Eleven strictly correlated electrons in an exponential dot

In the continuous plane, eleven electrons have a density ρ ∝ exp(−2r). Pairs at distance d repel with w = 1/√(d² + 0.25). V is the least mean repulsion of any plan, a joint distribution of the 11 positions with density ρ.

Bounds on V are rounded outwards (lower ones down, upper ones up), and percentages come from the printed numbers.

A first bound uses only ∫r²ρ = 11·1.5 = 16.5. As Σ_{i<j} d² = 11Σ|r_i|² − |Σr_i|², the mean d² of the 55 pairs is at most (1/5)·16.5 = 3.3, and since w is falling and convex in d², V is at least 55 times w at that d²: V ≥ 29.1.

Upper bounds. The mean number N(r) within r is 1, 2, … at r = 0.251, 0.387, 0.512, 0.637, 0.769, 0.914, 1.08, 1.29, 1.56, 2.00. Cut ρ into 2200 thin annuli of equal weight, deal them into 200 equally likely configurations, optimize each one's angles and rotate it at random. Placing electrons at N(r) = t, 1 + t, 2 + t, … for 0 < t < 1 gives V ≤ 40.3853, the zigzag t, 2 − t, 2 + t, 4 − t, 4 + t, … gives 40.3218, and annealing the deal gives 40.3100 (8 s).

Lower bounds. Suppose w ≥ g = u(r) + u(r′) + Σ_{l≤L} K_l(r, r′) cos lθ at all radii and mutual angles θ, where each kernel K_l is positive semidefinite. Summed over all pairs and self-pairs, its term is a sum of squared multipole moments, which average at least those of ρ (zero for l > 0). So V ≥ 10∫ρu + ½∬ρρK₀ − ½Σ∫ρK_l(r, r). A semidefinite program finds g in 20 radial splines, and interval arithmetic checks it everywhere, lowering it slightly where needed. Gaps to the best plan are relative to its repulsion:
L | unknowns | V ≥ | gap | time | g at r = r′ = 0.84
0 | 210 | 32.0709 | 20% | 7 s | 0.571
1 | 420 | 38.3623 | 4.8% | 11 s | 0.772 + 0.273 cos θ
2 | 630 | 39.8594 | 1.1% | 12 s | 0.860 + 0.383 cos θ + 0.093 cos 2θ
3 | 840 | 40.2237 | 0.21% | 13 s | 0.901 + 0.440 cos θ + 0.135 cos 2θ + 0.033 cos 3θ
4 | 1050 | 40.2918 | 0.045% | 15 s | 0.920 + 0.469 cos θ + 0.157 cos 2θ + 0.048 cos 3θ + 0.010 cos 4θ
6 | 1470 | 40.2924 | 0.044% | 23 s | 0.921 + 0.470 cos θ + 0.158 cos 2θ + 0.049 cos 3θ + 0.011 cos 4θ
Terms of g under 0.0005 in size are left out.

So 40.2924 ≤ V ≤ 40.3100. What follows is uncertified.

The bound's derivative approximates the Kantorovich potential v = δV/δρ; a trap −v would balance the repulsion. The last three columns are averages over the best plan, for an electron at r and for the count within r:
r | N(r) | ρ | v − v(3) | outward force | distance to nearest neighbour | count's variance
0.1 | 0.19 | 5.7 | 7.42 | 1.0 | 0.46 | 0.16
0.19 | 0.62 | 4.8 | 7.29 | 1.8 | 0.48 | 0.24
0.35 | 1.71 | 3.5 | 6.91 | 3.0 | 0.49 | 0.28
0.48 | 2.74 | 2.7 | 6.48 | 3.6 | 0.53 | 0.30
0.62 | 3.87 | 2.0 | 5.95 | 4.0 | 0.59 | 0.33
0.76 | 4.94 | 1.5 | 5.38 | 4.2 | 0.64 | 0.64
0.92 | 6.04 | 1.1 | 4.72 | 4.1 | 0.73 | 0.08
1.1 | 7.10 | 0.78 | 4.01 | 3.8 | 0.83 | 0.59
1.3 | 8.06 | 0.52 | 3.30 | 3.4 | 0.93 | 0.36
1.7 | 9.38 | 0.23 | 2.13 | 2.5 | 1.2 | 0.32
2.3 | 10.38 | 0.070 | 0.910 | 1.6 | 1.7 | 0.24
3 | 10.81 | 0.017 | 0 | 1.0 | 2.3 | 0.15

How closely the rounded series for g follow w at r = r′ = 0.84 (rounded and not yet lowered, they can slightly exceed it):
θ | w | L = 1 | L = 2 | L = 4 | L = 6
15° | 1.832 | 1.036 | 1.310 | 1.548 | 1.552
30° | 1.509 | 1.008 | 1.238 | 1.400 | 1.402
45° | 1.228 | 0.965 | 1.131 | 1.208 | 1.208
60° | 1.023 | 0.909 | 1.005 | 1.023 | 1.023
75° | 0.878 | 0.843 | 0.879 | 0.876 | 0.877
90° | 0.776 | 0.772 | 0.767 | 0.773 | 0.774
105° | 0.702 | 0.701 | 0.680 | 0.702 | 0.703
120° | 0.650 | 0.636 | 0.622 | 0.650 | 0.651
150° | 0.589 | 0.536 | 0.575 | 0.587 | 0.587
180° | 0.571 | 0.499 | 0.570 | 0.570 | 0.571

Each program's dual is a relaxed pair distribution. In any plan 11 + 2⟨Σ_{i<j} cos lθ⟩ is a mean square, but these distributions need to keep it nonnegative only for l ≤ L:
l | L = 1 | L = 2 | L = 4 | L = 6 | plan
1 | 0.1 | 0.3 | 0.3 | 0.4 | 0.7
2 | −91 | 1.5 | 1.2 | 1.2 | 0.8
3 | 38 | −79 | 2.0 | 1.9 | 1.4
4 | 98 | 51 | 8 | 8 | 12
5 | −28 | 13 | −1.7 | 1.0 | 1.8
6 | −55 | 66 | 46 | 47 | 40

Some of the plan's configurations, as radii and angles from the outermost, with their repulsion before rounding:
1.8 at 0°, 1.8 at 82°, 1.4 at 286°, 1.4 at 155°, 1.2 at 221°, 0.68 at 41°, 0.61 at 335°, 0.60 at 107°, 0.45 at 262°, 0.45 at 180°, 0.072 at 38°: repulsion 40.8
3.1 at 0°, 1.7 at 126°, 1.7 at 234°, 0.92 at 300°, 0.92 at 60°, 0.86 at 0°, 0.83 at 180°, 0.55 at 114°, 0.54 at 246°, 0.25 at 0°, 0.13 at 178°: repulsion 39.8
2.3 at 0°, 2.0 at 98°, 1.3 at 286°, 1.2 at 166°, 1.0 at 226°, 0.82 at 46°, 0.70 at 342°, 0.64 at 111°, 0.38 at 275°, 0.34 at 182°, 0.17 at 40°: repulsion 40.4
2.9 at 0°, 1.7 at 95°, 1.4 at 277°, 1.0 at 158°, 1.0 at 217°, 0.85 at 38°, 0.80 at 335°, 0.53 at 102°, 0.44 at 271°, 0.29 at 182°, 0.20 at 14°: repulsion 40.1
2.8 at 0°, 2.0 at 110°, 1.3 at 288°, 1.1 at 172°, 0.94 at 230°, 0.92 at 51°, 0.77 at 347°, 0.61 at 113°, 0.37 at 284°, 0.28 at 186°, 0.24 at 39°: repulsion 40.1